A correlation in the Ising antiferromagnet on the dice lattice

The infinite dice lattice has sites A, B and C in each cell (x,y). The bonds are A–B, A–B(−1,0), A–B(0,−1), B–C, B–C(−1,0), B–C(0,−1) and their translates, where a bare letter means cell 0. Each site has a spin + or −, and δᵢⱼ is 1 for equal spins and 0 otherwise. The Boltzmann weight has a factor (3/5)^δᵢⱼ for each bond. Up to a shift of the energy's zero, that is H = −ΣJσᵢσⱼ with βJ = −0.255. Bound ⟨δᵢⱼ⟩ on sites B and C(−1,0), averaged over the lattice's symmetries, in any periodic Gibbs state.

Bounds are rounded outwards (lower ones down, upper ones up), and the gaps between them come from the printed numbers.

Averaging over lattice symmetries and reversing all spins keeps a state Gibbs. In a Gibbs state any finite set of free sites has Boltzmann probabilities given its boundary (the Dobrushin–Lanford–Ruelle equations), but the boundary's distribution is unknown. So any quantity's average lies between its least and greatest conditional mean, and terms that average to zero by symmetry may be added to it first. The tables give these conditional means, with one boundary state for each distinct row of means, and in each ⟨X⟩ is the wanted average.

Let site 0 = A be free, with the boundary 1 = B, 2 = B(−1,0), 3 = B(0,−1). Take X = (δ₀₁ + δ₀₂ + δ₀₃)/3.
boundary | odds +:− | X
+++ | 27:125 | 27/152
++− | 3:5 | 11/24
X is least at +++, so ⟨X⟩ ≥ 27/152. X is greatest at ++−, so ⟨X⟩ ≤ 11/24.

Let sites 0 = B(−1,0) and 1 = A be free, with the boundary 2 = A(−1,0), 3 = A(−1,1), 4 = C(−1,0), 5 = C(−2,0), 6 = C(−1,−1), 7 = B, 8 = B(0,−1). Take X = δ₀₁, Y = (δ₁₇ + δ₁₈)/2, V = (δ₁₂ + δ₁₃)/2 and W = (δ₂₃ + δ₄₅ + δ₄₆ + δ₅₆)/4. By symmetry ⟨X⟩ = ⟨Y⟩ and ⟨V⟩ = ⟨W⟩.
boundary | odds ++:+−:−+:−− | X | Y | V | W | X + (6/7)(X − Y) − (2/17)(V − W) | X − (1/3)(X − Y) + (1/9)(V − W)
+++++++ | 2187:10125:46875:78125 | 0.585 | 0.357 | 0.357 | 1 | 0.856 | 0.438
++++++− | 729:1215:15625:9375 | 3/8 | 1/2 | 0.607 | 1 | 0.314 | 0.373
+++++−− | 3645:2187:78125:16875 | 0.20351 | 0.18905 | 0.81095 | 1 | 0.2381 | 0.178
++++−++ | 243:1125:1875:3125 | 421/796 | 1059/3184 | 1059/3184 | 1/2 | 0.717 | 3187/7164
++++−+− | 81:135:625:375 | 3/8 | 1/2 | 353/608 | 1/2 | 0.258 | 0.426
++++−−− | 405:243:3125:675 | 135/556 | 0.2064 | 0.7936 | 1/2 | 0.239 | 0.263
+++−−++ | 27:125:75:125 | 19/44 | 51/176 | 51/176 | 1/2 | 0.578 | 0.361
+++−−+− | 9:15:25:15 | 3/8 | 1/2 | 17/32 | 1/2 | 0.264 | 0.420
+++−−−− | 45:27:125:27 | 9/28 | 27/112 | 85/112 | 1/2 | 0.360 | 0.323
++−−−++ | 27:125:27:45 | 9/28 | 27/112 | 27/112 | 1 | 0.480 | 0.210
++−−−+− | 15:25:15:9 | 3/8 | 1/2 | 15/32 | 1 | 0.330 | 0.358
++−−−−− | 125:75:125:27 | 19/44 | 51/176 | 125/176 | 1 | 0.588 | 0.352
+−+++++ | 243:1125:1875:3125 | 421/796 | 0.3326 | 1/2 | 3/4 | 0.727 | 0.436
+−++++− | 81:135:625:375 | 3/8 | 1/2 | 1/2 | 3/4 | 0.297 | 0.389
+−+++−− | 405:243:3125:675 | 135/556 | 0.2064 | 1/2 | 3/4 | 0.303 | 0.203
+−++−++ | 27:125:75:125 | 19/44 | 51/176 | 1/2 | 1/4 | 0.524 | 0.412
+−++−+− | 9:15:25:15 | 3/8 | 1/2 | 1/2 | 1/4 | 0.2384 | 0.444
+−++−−− | 45:27:125:27 | 9/28 | 27/112 | 1/2 | 1/4 | 0.361 | 0.322
X + (6/7)(X − Y) − (2/17)(V − W) is least at +++++−−, so ⟨X⟩ ≥ 0.2381. X − (1/3)(X − Y) + (1/9)(V − W) is greatest at ++++−++, so ⟨X⟩ ≤ 3187/7164.

Using every such identity gives a linear program for the boundary states' probabilities. Each row below adds one set of free sites, which replaces any that it contains. Gaps are relative to |⟨δᵢⱼ⟩ − 1/2|, the distance from random states, which is 0.146 at the last row's midpoint.
region added | unknowns | ⟨δᵢⱼ⟩ ≥ | ⟨δᵢⱼ⟩ ≤ | gap | time
each single site | 10 | 0.177 | 0.459 | 193% | 0.01 s
B(−1,0), A | 36 | 0.273 | 0.416 | 98% | <0.01 s
C(−1,−1), B(−1,0), A | 36 | 0.289 | 0.406 | 80% | 0.01 s
C(−2,0), B(−1,0), A | 80 | 0.295 | 0.394 | 68% | 0.04 s
B(0,−1), C(0,−1), A(1,−1), A | 80 | 0.295 | 0.393 | 67% | 0.04 s
C(−1,−1), B(0,−1), C(0,−1), A(1,−1), A | 36 | 0.295 | 0.389 | 64% | 0.03 s
C(0,−1), C(−1,0), A, B, A(1,0), A(0,1) | 36 | 0.295 | 0.389 | 64% | 0.05 s
C(0,−1), C(−1,0), A, B, C, A(1,0), A(0,1) | 8 | 0.295 | 0.389 | 64% | 0.01 s
C(0,−1), B(−1,0), C(−1,0), A, B, C, A(1,0), A(0,1) | 136 | 0.331 | 0.373 | 29% | 0.8 s
B(0,−1), C(0,−1), A(1,−1), C(−1,0), A, B, C, A(1,0), A(0,1) | 256 | 0.338 | 0.370 | 22% | 5 s

In row 8, the range is [0.264, 0.393] from one region and its own symmetries alone, the same with identities between single sites and [0.295, 0.389] with those between pairs. The largest shifts, in total variation, that each neighbour alone can cause in a site's distribution sum to as much as 6×4/17 ≈ 1.41, so Dobrushin's criterion does not apply. With the weight (3/5)^(δᵢⱼ) changed to w^(δᵢⱼ), row 8 gives [0.016, 0.304] at w = 1/4, [0.082, 0.337] at w = 2/5, [0.413, 0.432] at w = 3/4 and [0.450, 0.456] at w = 5/6.